Moment hierarchy for the spin-1/2 Heisenberg model on the pendant-spin square-kagome lattice, J = (−1, −0.6, 1, 0.3)

Spins 1/2 sit on the infinite square-kagome lattice with one extra site hanging from every site. Its 2D cell has twelve sites (A1, A2, B1 to B4, C1, C2, D1 to D4), and B3(0,−1) is B3 shifted by (0,−1) cells. Each cell's 18 bonds form four symmetry classes:
class 1, J₁ = −1: A1–B1, A1–B2, A1–B3(0,−1), A1–B4(0,−1), A2–B1(−1,0), A2–B2, A2–B3(−1,0), A2–B4 (making a connected net)
class 2, J₂ = −0.6: B1–B2, B1–B3, B2–B4, B3–B4 (making squares)
class 3, J₃ = 1: A1–C2, A2–C1 (to the pendant sites, making dimers)
class 4, J₄ = 0.3: B1–D1, B2–D3, B3–D4, B4–D2 (to the pendant sites, making dimers)
H = Σ J Sᵢ·Sⱼ counts each bond once, with ħ = 1. Bound the ground-state energy per site, e.

Bounds and proved ranges are rounded outwards (lower ends down, upper ends up), and a tiny safety margin can shift even round values. Gaps and percentages come from the printed numbers.

Let c₁, c₂, c₃, c₄ be the means of ⟨S·S⟩ over each class. Then e = −(2/3)c₁ − 0.2 c₂ + (1/6)c₃ + 0.1 c₄. Adding angular momenta shows −c₁ ≥ −1/4 on a bond, −c₂ ≥ −1/4 on a bond, c₃ ≥ −3/4 on a bond and c₄ ≥ −3/4 on a bond. Multiplying by 2/3, 0.2, 1/6 and 0.1 and summing gives e ≥ −0.4167.

Any state bounds e from above. These repeat a unit along the given cell vectors, perhaps with commuting or disjoint gates on top, so that interval arithmetic can evaluate them on the infinite lattice.
optimized unit | repeated by | e ≤
twelve unentangled spins | (1,0) (0,1) | −0.2833
twelve spins with 18 commuting gates exp(−iθSᶻSᶻ), one a bond, in local axes | (1,0) (0,1) | −0.3081
one 14-site and one 10-site cluster | (1,0) (0,2) | −0.3125
one 14-site and one 10-site cluster joined by three 4-site gates | (1,0) (0,2) | −0.3155

The matrix ⟨P†Q⟩ over any list of operators is positive semidefinite in every state. A ground state averaged over symmetries keeps its energy, so entries can be equated under translations and 8 point operations, and many vanish or coincide by spin symmetries and time reversal. Optimizing over the remaining entries, or moments, is a semidefinite program, whose dual certificate is verified in interval arithmetic. Lists are centred on A1, B1, C1 and D1, with 1 included, and reach is the sum of an operator's sites' distances from the centre, in bonds. For example, with A1, B1, C2 as sites 0 to 2, the matrix's real part, summed over components, includes
P \ Q | S₀ | S₁ | S₂ | iS₀×S₁ | iS₀×S₂
S₀ | 3/4 | c₁ | c₃ | −c₁ | −c₃
S₁ | c₁ | 3/4 | ⟨S₁·S₂⟩ | c₁ | 0
S₂ | c₃ | ⟨S₁·S₂⟩ | 3/4 | 0 | c₃
iS₀×S₁ | −c₁ | c₁ | 0 | 3/8 − (1/2)c₁ | (1/2)⟨S₁·S₂⟩
iS₀×S₂ | −c₃ | 0 | c₃ | (1/2)⟨S₁·S₂⟩ | 3/8 − (1/2)c₃

rung | operators added (how many at each centre) | moments | e ≥ | relative gap to −0.3155 | uncertified c₁, c₂, c₃, c₄ | seconds
1 | Sᵢ to reach 1 (6+6+2+2) | 12 | −0.8501 | 169% | 0.75, 0.75, −0.75, −0.75 | <0.1
2 | Sᵢ to reach 3 (36+36+18+17) | 114 | −0.8501 | 169% | 0.75, 0.75, −0.75, −0.75 | <0.1
3 | Sᵢ·Sⱼ on bonds to reach 4 (25+23+7+7) | 192 | −0.3705 | 17% | 0.23, 0.24, −0.63, −0.61 | <0.1
4 | Sᵢ×Sⱼ on bonds to reach 4 (25+23+7+7) | 345 | −0.3309 | 4.9% | 0.23, 0.24, −0.53, −0.44 | 0.1
5 | rank-2 SᵢSⱼ on bonds to reach 4 (25+23+7+7) | 345 | −0.3309 | 4.9% | 0.23, 0.24, −0.53, −0.44 | 0.2
6 | products of spins two steps apart to reach 2 (60+57+12+12) | 791 | −0.3251 | 3.0% | 0.22, 0.23, −0.53, −0.44 | 0.6
7 | three-spin products to reach 3 (88+88+16+16) | 1245 | −0.3233 | 2.5% | 0.22, 0.23, −0.53, −0.43 | 2
8 | Sᵢ to reach 5 (102+100+64+65); Sᵢ·Sⱼ on bonds to reach 6 (49+50+25+23); Sᵢ×Sⱼ on bonds to reach 6 (49+50+25+23); rank-2 SᵢSⱼ on bonds to reach 6 (49+50+25+23); products of spins two steps apart to reach 3 (96+99+12+12) | 4352 | −0.3215 | 1.9% | 0.22, 0.23, −0.52, −0.42 | 27
Rank 2 is the symmetric traceless part of the tensor product, and pairs two steps apart get all three products. Three-spin products live on connected triples, as Sᵢ(Sⱼ·Sₖ) and Sᵢ·(Sⱼ×Sₖ). The levels of a bond require −c₁ ≥ −0.25, but rungs 1 and 2 have −0.75 and −0.75. Rung 3 has −0.23.

Starting from rung 7's −0.3233, each group of operators is either dropped or extended by one shell, and the extensions' gains were used to choose rung 8:
operators | e ≥ if dropped | next reach (how many) | moments | e ≥ if extended
Sᵢ | −0.3247 | 4 (64+65+36+36) | 1984 | −0.3226
Sᵢ·Sⱼ on bonds | −0.3233 | 5 (45+42+19+19) | 1485 | −0.3233
Sᵢ×Sⱼ on bonds | −0.3241 | 5 (45+42+19+19) | 1723 | −0.3225
rank-2 SᵢSⱼ on bonds | −0.3233 | 5 (45+42+19+19) | 1963 | −0.3233
products of spins two steps apart | −0.3246 | 3 (96+99+12+12) | 1682 | −0.3231
three-spin products | −0.3251 | 4 (136+140+16+16) | 2980 | −0.3229
Dropping three-spin products costs most, 0.0018 or 23% of that rung's gap. Adding Sᵢ·Sⱼ on bonds gained 0.4796 at first, but none of that is lost by dropping them now.

Rung 8 raises the −0.4167 worked out above to −0.3215, with a separate certificate that isn't printed. So −0.3215 ≤ e ≤ −0.3155, which is 0.0322 to 0.0382 below the unentangled state's −0.2833. Quantum Monte Carlo on 768 sites at temperature 1/40 gives an uncertified −0.3174 ± 0.0001, 68% of the way from the lower bound to the upper. Minimizing and maximizing a mean under rung 7 and e ≤ −0.3155 bounds it too.
symmetry-averaged mean | rung 8, uncertified | best trial state | proved range
c₁ | 0.218 | 0.217 | 0.176 to 0.244
c₂ | 0.234 | 0.233 | ≥ 0.180
c₃ | −0.525 | −0.521 | not run
c₄ | −0.415 | −0.376 | −0.554 to −0.293
S·S on A1–D1 (2 steps) | −0.246 | not run | −0.310 to −0.161
S·S on A1–B3 (2 steps) | 0.195 | not run | 0.110 to 0.242
S·S on A1–D2 (3 steps) | −0.215 | not run | −0.328 to −0.060
S·S on A1–C1 (3 steps) | −0.171 | not run | not run
S·S on A1–D1(−1,0) (4 steps) | −0.202 | not run | not run

At other values of J₄, rung 7 and a state with commuting gates, its repeating unit and angles chosen afresh for each row, give these bounds, beside the rung's uncertified means:
J₄ | e ≥ | e ≤ | relative gap | c₁ | c₂ | c₃ | c₄ | S·S on A1–D1
−0.3 | −0.3103 | −0.3031 | 2.4% | 0.23 | 0.25 | −0.51 | 0.24 | 0.21
−0.1 | −0.2941 | −0.2865 | 2.7% | 0.23 | 0.25 | −0.51 | 0.24 | 0.20
0.1 | −0.2971 | −0.2870 | 3.5% | 0.23 | 0.24 | −0.52 | −0.35 | −0.25
0.5 | −0.3544 | −0.3334 | 6.3% | 0.21 | 0.21 | −0.54 | −0.50 | −0.24
0.7 | −0.3894 | −0.3629 | 7.3% | 0.19 | 0.19 | −0.56 | −0.55 | −0.23
1.1 | −0.4685 | −0.4330 | 8.2% | 0.16 | 0.14 | −0.60 | −0.63 | −0.19